Sturmian bounds for H₁₀⁹⁺ as an evenly spaced chain

Nuclei 1–10, each of charge 1, are fixed on the z axis at 0, 0.6, 1.2, 1.8, 2.4, 3, 3.6, 4.2, 4.8 and 5.4. An electron in ℝ³, at distances r₁, …, r₁₀ from them, has H = −½Δ − 1/r₁ − … − 1/r₁₀ in atomic units. We enclose its ground energy E.

Bounds are rounded outwards (lower ones down, upper ones up), and the ratios Mv/v up for E's lower bound and down for its upper one. Gaps and percentages of −E come from the printed bounds.

The point group D∞h makes the sites within {1,10}, {2,9}, {3,8}, {4,7} and {5,6} equivalent. The table gives the distances Rᵢⱼ, the potential of the other charges Zⱼ, and ⟨H⟩ (rounded up) in each nucleus's own 1s orbital. Distances, overlaps and matrices are shown rounded, but used unrounded.
site | to 1,10 | to 2,9 | to 3,8 | to 4,7 | to 5,6 | Σ Zⱼ/Rᵢⱼ | 1s energy
1 | 5.4 | 0.6, 4.8 | 1.2, 4.2 | 1.8, 3.6 | 2.4, 3 | 4.71 | −4.18
2 | 0.6, 4.8 | 4.2 | 0.6, 3.6 | 1.2, 3 | 1.8, 2.4 | 6.20 | −4.86
3 | 1.2, 4.2 | 0.6, 3.6 | 3 | 0.6, 2.4 | 1.2, 1.8 | 6.82 | −5.32
4 | 1.8, 3.6 | 1.2, 3 | 0.6, 2.4 | 1.8 | 0.6, 1.2 | 7.14 | −5.59
5 | 2.4, 3 | 1.8, 2.4 | 1.2, 1.8 | 0.6, 1.2 | 0.6 | 7.28 | −5.72
Site 5 gives E ≤ −5.72, and merging all 10 units of charge gives E ≥ −50.

In the inner product of −½Δ + k²/2, k/rᵢ = Σₙ Pᵢₙ/n, where Pᵢₙ projects on the n² Sturmians of shell n about site i (hydrogen orbitals, all with exponent k). So H ≥ −k²/2 exactly when K = Σ ZᵢPᵢₙ/n is at most k (Birman–Schwinger). Past shell N, replacing 1/n by 1/(N+1) raises K and gives a lower bound on E, while replacing it by 0 gives an upper bound. As Σₙ Pᵢₙ = 1, either leaves a finite matrix.

For N = 1, K ≤ 5 + ½Σ ZᵢPᵢ₁, and that sum's nonzero eigenvalues are those of Mᵢⱼ = S(Rᵢⱼ)Zⱼ, with the overlap S(R) = (1+kR)e^(−kR). For a positive v, the top one lies between the least and greatest (Mv)ᵢ/vᵢ (Collatz–Wielandt). At k = 5.7, S(0.6) = 0.145, S(1.2) = 0.0084 and the rest are under 0.0005. Here are M, with its columns summed over equivalent sites, and a v:
M | 1,10 | 2,9 | 3,8 | 4,7 | 5,6 | v | Mv/v
1 | 1.000 | 0.145 | 0.008 | <0.001 | <0.001 | 1 | 1.154
2 | 0.145 | 1.000 | 0.145 | 0.008 | <0.001 | 1 | 1.298
3 | 0.008 | 0.145 | 1.000 | 0.145 | 0.009 | 1 | 1.307
4 | <0.001 | 0.008 | 0.145 | 1.000 | 0.153 | 1 | 1.307
5 | <0.001 | <0.001 | 0.009 | 0.153 | 1.145 | 1 | 1.307
So K ≤ 5 + 1.307/2 ≤ 5.7, and E ≥ −16.245.
For the upper bound, K ≥ Σ ZᵢPᵢ₁. At k = 2.5, S(0.6) = 0.558, S(1.2) = 0.199, S(1.8) = 0.061, S(2.4) = 0.017, S(3) = 0.0047, S(3.6) = 0.0012 and the rest are under 0.0005. Here are M, with its columns summed over equivalent sites, and a v:
M | 1,10 | 2,9 | 3,8 | 4,7 | 5,6 | v | Mv/v
1 | 1.000 | 0.558 | 0.199 | 0.062 | 0.022 | 4 | 2.733
2 | 0.558 | 1.000 | 0.559 | 0.204 | 0.078 | 7 | 2.612
3 | 0.199 | 0.559 | 1.005 | 0.575 | 0.260 | 10 | 2.504
4 | 0.062 | 0.204 | 0.575 | 1.061 | 0.757 | 12 | 2.500
5 | 0.022 | 0.078 | 0.260 | 0.757 | 1.558 | 13 | 2.505
So K reaches 2.500 ≥ 2.5, and E ≤ −3.125.

More shells, with k tuned, give these bounds in interval arithmetic. Only functions invariant under D∞h are needed, as the ground state is positive.
N | functions | tail 10/(N+1) | lower | upper | gap/(−E) | time
1 | 5 | 5 | −16.0 | −3.1 | 182% | 20 ms
2 | 15 | 10/3 | −9.99 | −4.29 | 80% | 20 ms
3 | 30 | 5/2 | −8.31 | −5.27 | 43% | 20 ms
4 | 50 | 2 | −7.64 | −5.88 | 25% | 20 ms
6 | 105 | 10/7 | −7.23 | −6.67 | 7.9% | 30 ms
8 | 180 | 10/9 | −7.15 | −6.97 | 2.5% | 50 ms
12 | 390 | 10/13 | −7.115 | −7.086 | 0.41% | 0.1 s
16 | 680 | 10/17 | −7.1102 | −7.1011 | 0.13% | 0.4 s
20 | 1050 | 10/21 | −7.1088 | −7.1046 | 0.059% | 1.0 s
From N = 12 to 20 the gap falls like N^−3.8. The upper bound passes site 5's −5.72 by N = 4. An uncertified Ritz calculation in 466 Gaussians gives −7.1073.

A cut only misprices the weight beyond it. Here, uncertified, are the N = 20 trial state's weights ⟨Pᵢₙ⟩ in percent, the Gaussians' ⟨1/rᵢ⟩ = −∂E/∂Zᵢ, and the same derivative of the N = 2 lower bound.
site | n=1 | 2 | 3 | 4 | 5 | 6 | 7 | 8 | n>8 | ⟨1/rᵢ⟩ | at N=2
1 | 0.3 | 1.6 | 4.9 | 10.3 | 15.8 | 18.4 | 16.6 | 12.1 | 20.0 | 0.409 | 1.26
2 | 2.4 | 6.3 | 12.7 | 17.6 | 19.2 | 16.0 | 10.8 | 6.1 | 8.9 | 0.563 | 1.41
3 | 9.8 | 15.6 | 20.6 | 19.0 | 15.2 | 9.0 | 4.9 | 2.3 | 3.6 | 0.829 | 1.63
4 | 24.1 | 25.7 | 22.5 | 12.6 | 8.3 | 3.1 | 1.8 | 0.6 | 1.3 | 1.19 | 1.85
5 | 37.4 | 31.7 | 19.7 | 5.5 | 3.9 | 0.4 | 0.8 | 0.1 | 0.5 | 1.47 | 1.98
So ⟨−½Δ⟩ ≈ −7.107 + 2×0.409 + 2×0.563 + 2×0.829 + 2×1.19 + 2×1.47 ≈ 1.8. Cutting only some sites from 16 shells to 2 drops the lower bound from −7.111 to −7.982 for {1,10} (12% of −E), −7.751 for {2,9} (9.0%), −7.491 for {3,8} (5.3%), −7.300 for {4,7} (2.7%) and −7.200 for {5,6} (1.3%).

Taking one nucleus away, with the others fixed, releases its repulsion less the rise in E:
removed | N | new E | repulsion lost | net energy released
1 | 16 | [−6.7314, −6.7248] | [4.7149, 4.7150] | [4.330, 4.342]
2 | 15 | [−6.6326, −6.6225] | [6.1964, 6.1965] | [5.710, 5.725]
3 | 15 | [−6.488, −6.475] | [6.8214, 6.8215] | [6.187, 6.205]
4 | 15 | [−6.282, −6.267] | [7.1388, 7.1389] | [6.297, 6.317]
5 | 15 | [−6.009, −5.991] | [7.2777, 7.2778] | [6.159, 6.183]
Losing nucleus 4 provably releases most among these.